Effective mass along ∇z from the ground state's density, in a body-centred orthorhombic lattice with space group Ima2

In the infinite continuum, H = −∇² + (∇²√ρ)/√ρ has ground state √ρ, where

ρ = 1 − 0.15 C₁ + 0.5 C₂ − 0.7 C₃
C₁ = sin x sin y
C₂ = cos y cos z
C₃ = cos 2x cos y sin z

The coordinates are the phases of the reciprocal basis vectors, in which ∇² = ∂x² + 1.5∂y² + 2∂z². For small k along ∇z the lowest band is φ|k|². Bound φ = m/m*, which is also a mean-field condensate's superfluid fraction at this density.

Bounds are rounded outwards (lower ones down, upper ones up). Percentages come from the printed numbers.

For periodic u, the state √ρ exp(iκ(z + u)) has energy κ²J, where J = ⟨ρ|∇(z + u)|²⟩ is a mean over the cell. The best u is exact to order κ², so φ = min J/2. Subdividing the cell proves 0.12 ≤ ρ ≤ 1.88, so φ ≥ 0.12. By Cauchy–Schwarz, any conserved current also gives a lower bound. A uniform one gives φ ≥ 1/⟨1/ρ⟩ ≥ 0.82, and straight streamlines (Leggett) the mean of each line's harmonic mean, φ ≥ 0.85. At fixed z, ρ averages to 1, so no u(z) improves on φ ≤ 1.

Any u has a residual r = ∇·ρ∇(z + u), and correcting it would lower J by exactly ⟨r (−∇·ρ∇)⁻¹ r⟩. Replacing ρ there by its extremes puts the minimum between J − R/0.12 and J − R/1.88, where R = ⟨r (−∇²)⁻¹ r⟩. These 13 waves are needed, with −∇²f = tf:

wave | t | mean square
f₁ = cos y sin z | 3.5 | 1/4
f₂ = cos 2x cos y cos z | 7.5 | 1/8
f₃ = cos 2x | 4 | 1/2
f₄ = sin 2z | 8 | 1/2
f₅ = sin x sin 2y cos z | 9 | 1/8
f₆ = sin x sin 2y sin z | 9 | 1/8
f₇ = cos 2x cos 2y | 10 | 1/4
f₈ = cos 2x cos 2z | 12 | 1/4
f₉ = cos 2y sin 2z | 14 | 1/4
f₁₀ = sin 3x sin 2y cos z | 17 | 1/8
f₁₁ = cos 2x cos 2y cos 2z | 18 | 1/8
f₁₂ = cos 4x sin 2z | 24 | 1/4
f₁₃ = cos 4x cos 2y sin 2z | 30 | 1/8

∇z·∇C₁ = 0, ∇z·∇C₂ = −2 f₁ and ∇z·∇C₃ = 2 f₂. So u = 0 has r = −f₁ − 1.4 f₂ and R = 1²×(1/4)/3.5 + 1.4²×(1/8)/7.5 ≈ 0.104095, giving 0.566 ≤ φ ≤ 0.973, which gains nothing from below. Next vary u in f₁ and f₂.

−∇·(C₁∇f₁) = (5/2) f₆
−∇·(C₂∇f₁) = f₄ + (7/4) f₉
−∇·(C₃∇f₁) = (3/4) f₇ − f₈ − (7/4) f₁₁
−∇·(C₁∇f₂) = −(7/4) f₅ + (11/4) f₁₀
−∇·(C₂∇f₂) = f₃ + (7/4) f₇ + 2 f₈ + (11/4) f₁₁
−∇·(C₃∇f₂) = (1/2) f₄ + (7/8) f₉ + (3/2) f₁₂ + (15/8) f₁₃

With coefficients c₁ and c₂, J = 2 + 0.5 c₁ + 0.35 c₂ + 0.875 c₁² + 0.9375 c₂². Near its minimum, u = −0.29 f₁ − 0.19 f₂ has J ≈ 1.8959 and
r = 0.015 f₁ + 0.025 f₂ + 0.095 f₃ + 0.0785 f₄ + 0.049875 f₅ − 0.10875 f₆ + 0.014 f₇ + 0.393 f₈ + 0.137375 f₉ − 0.078375 f₁₀ + 0.6165 f₁₁ − 0.1995 f₁₂ − 0.249375 f₁₃.
Then R ≈ 0.00866 (its largest parts being 37% from f₈, 30% from f₁₁ and 13% from f₃), so 0.911 ≤ φ ≤ 0.946. The best u has the symmetry of ∇z·∇ρ, and all such waves up to a cutoff give:

symmetrized waves in u | J/2 ≤ | φ ≥ | φ ≤ | width/(1 − φ) | time
7 with t ≤ 7.5 | 0.948 | 0.916 | 0.946 | 52% | 0.8 ms
17 with t ≤ 12 | 0.946 | 0.927 | 0.945 | 31% | 0.7 ms
39 with t ≤ 22.5 | 0.9437 | 0.9371 | 0.9433 | 11% | 0.9 ms
89 with t ≤ 39.5 | 0.94280 | 0.94195 | 0.94275 | 1.4% | 1 ms
199 with t ≤ 71.5 | 0.94268 | 0.94253 | 0.94267 | 0.24% | 3 ms
441 with t ≤ 123 | 0.942648 | 0.942636 | 0.942647 | 0.019% | 9 ms

So 1.060842 ≤ m*/m ≤ 1.060855. Second order in ρ − 1 gives 1 − 0.104095/2, which is provably too high, by about 9.3% of 1 − φ. Along ∇x, φ lies in [0.9611, 0.9612], so that direction is lighter. Along ∇y, φ lies in [0.9545, 0.9546], so that direction is lighter.

Changing the modulation gives:

ρ | second order | certified φ
1 − 0.075 C₁ + 0.25 C₂ − 0.35 C₃ | 0.9870 | [0.9867, 0.9868]
1 + 0.5 C₂ − 0.7 C₃ | 0.9480 | [0.9428, 0.9429]
1 − 0.15 C₁ − 0.7 C₃ | 0.9837 | [0.9829, 0.9830]
1 − 0.15 C₁ + 0.5 C₂ | 0.9643 | [0.9628, 0.9629]